Bottom of the lowest band, from local energies, in a tetragonal lattice with space group P4/mcc

A particle in the infinite continuum has H = −∇² + V, where

V = −0.3 C₁ + 0.3 C₂
C₁ = cos x + cos y
C₂ = sin 2x sin y cos z − sin x sin 2y cos z

The coordinates are the phases bᵢ·r of the cell's reciprocal basis, so ∇² = ∂x² + ∂y² + 0.75∂z², with energies in units of ħ²b₁²/2m. Reciprocal vectors G = (h, j, l) have integer entries, and |G|² = h² + j² + 0.75l². Bound the least energy E₀, which is measured from V's mean.

Bounds are rounded outwards (lower ones down, upper ones up). Percentages come from the printed numbers.

Term by term V ≥ −(0.3×2 + 0.3×2) = −1.2, and subdividing the cell proves V ≥ v = −0.601. To improve on E₀ ≥ −0.601, write H = (∇ + ∇S)†·(∇ + ∇S) + ε, with S real and periodic. Here ε = V + ∇²S − |∇S|² is the local energy of exp(−S). The first term is nonnegative and annihilates exp(−S), so min ε ≤ E₀ ≤ max ε (Barta).

Build S from C₁ and C₂. Each symmetrized wave C below has −∇²C = tC, so its coefficient in ∇Cᵢ·∇Cⱼ is that in CᵢCⱼ times (tᵢ + tⱼ − t)/2.

wave | t | size at most
C₁ | 1 | 2
C₂ | 5.75 | 2
C₃ = cos x cos y | 2 | 1
C₄ = cos 2z | 3 | 1
C₅ = cos 2x + cos 2y | 4 | 2
C₆ = cos x cos y cos 2z | 5 | 1
C₇ = cos 2x cos 2z + cos 2y cos 2z | 7 | 2
C₈ = cos 3x cos y + cos x cos 3y | 10 | 2
C₉ = sin 3x sin y cos z − sin x sin 3y cos z | 10.75 | 2
C₁₀ = cos 3x cos y cos 2z + cos x cos 3y cos 2z | 13 | 2
C₁₁ = cos 4x + cos 4y | 16 | 2
C₁₂ = cos 3x cos 3y | 18 | 1
C₁₃ = cos 4x cos 2z + cos 4y cos 2z | 19 | 2
C₁₄ = cos 4x cos 2y + cos 2x cos 4y | 20 | 2
C₁₅ = cos 3x cos 3y cos 2z | 21 | 1
C₁₆ = cos 4x cos 2y cos 2z + cos 2x cos 4y cos 2z | 23 | 2

C₁² = 1 + 2 C₃ + (1/2) C₅, so |∇C₁|² = 1 − (1/2) C₅
C₁C₂ = (1/2) C₉, so ∇C₁·∇C₂ = −C₉
C₂² = 1/4 − (1/4) C₃ + (1/4) C₄ − (1/8) C₅ − (1/4) C₆ − (1/8) C₇ + (1/4) C₈ + (1/4) C₁₀ − (1/8) C₁₁ − (1/4) C₁₂ − (1/8) C₁₃ + (1/8) C₁₄ − (1/4) C₁₅ + (1/8) C₁₆, so |∇C₂|² = 23/16 − (19/16) C₃ + (17/16) C₄ − (15/32) C₅ − (13/16) C₆ − (9/32) C₇ + (3/16) C₈ − (3/16) C₁₀ + (9/32) C₁₁ + (13/16) C₁₂ + (15/32) C₁₃ − (17/32) C₁₄ + (19/16) C₁₅ − (23/32) C₁₆

For S = s₁C₁ + s₂C₂, ε has mean −s₁² − 1.4375 s₂², and its terms include C₁ times −0.3 − s₁ and C₂ times 0.3 − 5.75 s₂.

The coefficients −0.3 and 6/115 would make ∇²S cancel V. Tuned for a term-by-term estimate, S = −0.3 C₁ + 0.052 C₂ gives
ε = −0.093887 + 0.001 C₂ + 0.003211 C₃ − 0.002873 C₄ + 0.0462675 C₅ + 0.002197 C₆ + 0.0007605 C₇ − 0.000507 C₈ − 0.0312 C₉ + 0.000507 C₁₀ − 0.0007605 C₁₁ − 0.002197 C₁₂ − 0.0012675 C₁₃ + 0.0014365 C₁₄ − 0.003211 C₁₅ + 0.0019435 C₁₆.
The waves add up to at most 0.18499 in size, so E₀ ≥ −0.2789.

Tuned for the true minimum, S = −0.24 C₁ + 0.046 C₂ gives
ε = −0.06064175 − 0.06 C₁ + 0.0355 C₂ + 0.00251275 C₃ − 0.00224825 C₄ + 0.029791875 C₅ + 0.00171925 C₆ + 0.000595125 C₇ − 0.00039675 C₈ − 0.02208 C₉ + 0.00039675 C₁₀ − 0.000595125 C₁₁ − 0.00171925 C₁₂ − 0.000991875 C₁₃ + 0.001124125 C₁₄ − 0.00251275 C₁₅ + 0.001520875 C₁₆.
Subdivision proves −0.1549 ≤ ε ≤ 0.121 everywhere.

Since min ε is concave in S, it can be maximized numerically, and then proved by subdivision. The listed waves join S in order of their terms' sizes in the last ε above. The shortfall is measured from the upper end of −0.090151 ≤ E₀ ≤ −0.090150, which Ritz's method and a Schur complement give in 552 fully symmetric functions (the ground state is positive, so it has that symmetry).

waves in S | rounded coefficients of C₁, C₂ | E₀ ≥ | relative shortfall | time
C₁ and C₂ | −0.24, 0.046 | −0.1549 | 72% | 0.2 s
+ C₅, C₉ | −0.28, 0.050 | −0.1108 | 23% | 0.1 s
+ C₃, C₁₅, C₁₆ | −0.29, 0.051 | −0.1047 | 16% | 1.1 s
+ C₄, C₆, C₁₂, C₁₃, C₁₄ | −0.29, 0.051 | −0.0995 | 10% | 0.5 s
+ C₇, C₈, C₁₀, C₁₁ | −0.29, 0.052 | −0.0973 | 7.9% | 0.6 s
+ 16 more from the previous row's ε | −0.29, 0.052 | −0.09041 | 0.29% | 1.2 s

Add one wave to C₁ and C₂ and optimize again, for six of the 14 others. C₄ with a rounded coefficient of −0.0016 gives E₀ ≥ −0.1506 (removing 6.6% of the shortfall), C₅ with 0.0092 gives −0.1256 (45%) and C₁₅ with −0.00029 gives −0.1525 (3.7%). C₃, C₉ and C₁₆ each remove little or nothing.

Second-order perturbation theory gives −0.3²×1/1 − 0.3²×(1/4)/5.75 ≈ −0.09391, which is provably too low, by about 4.2% of |E₀|.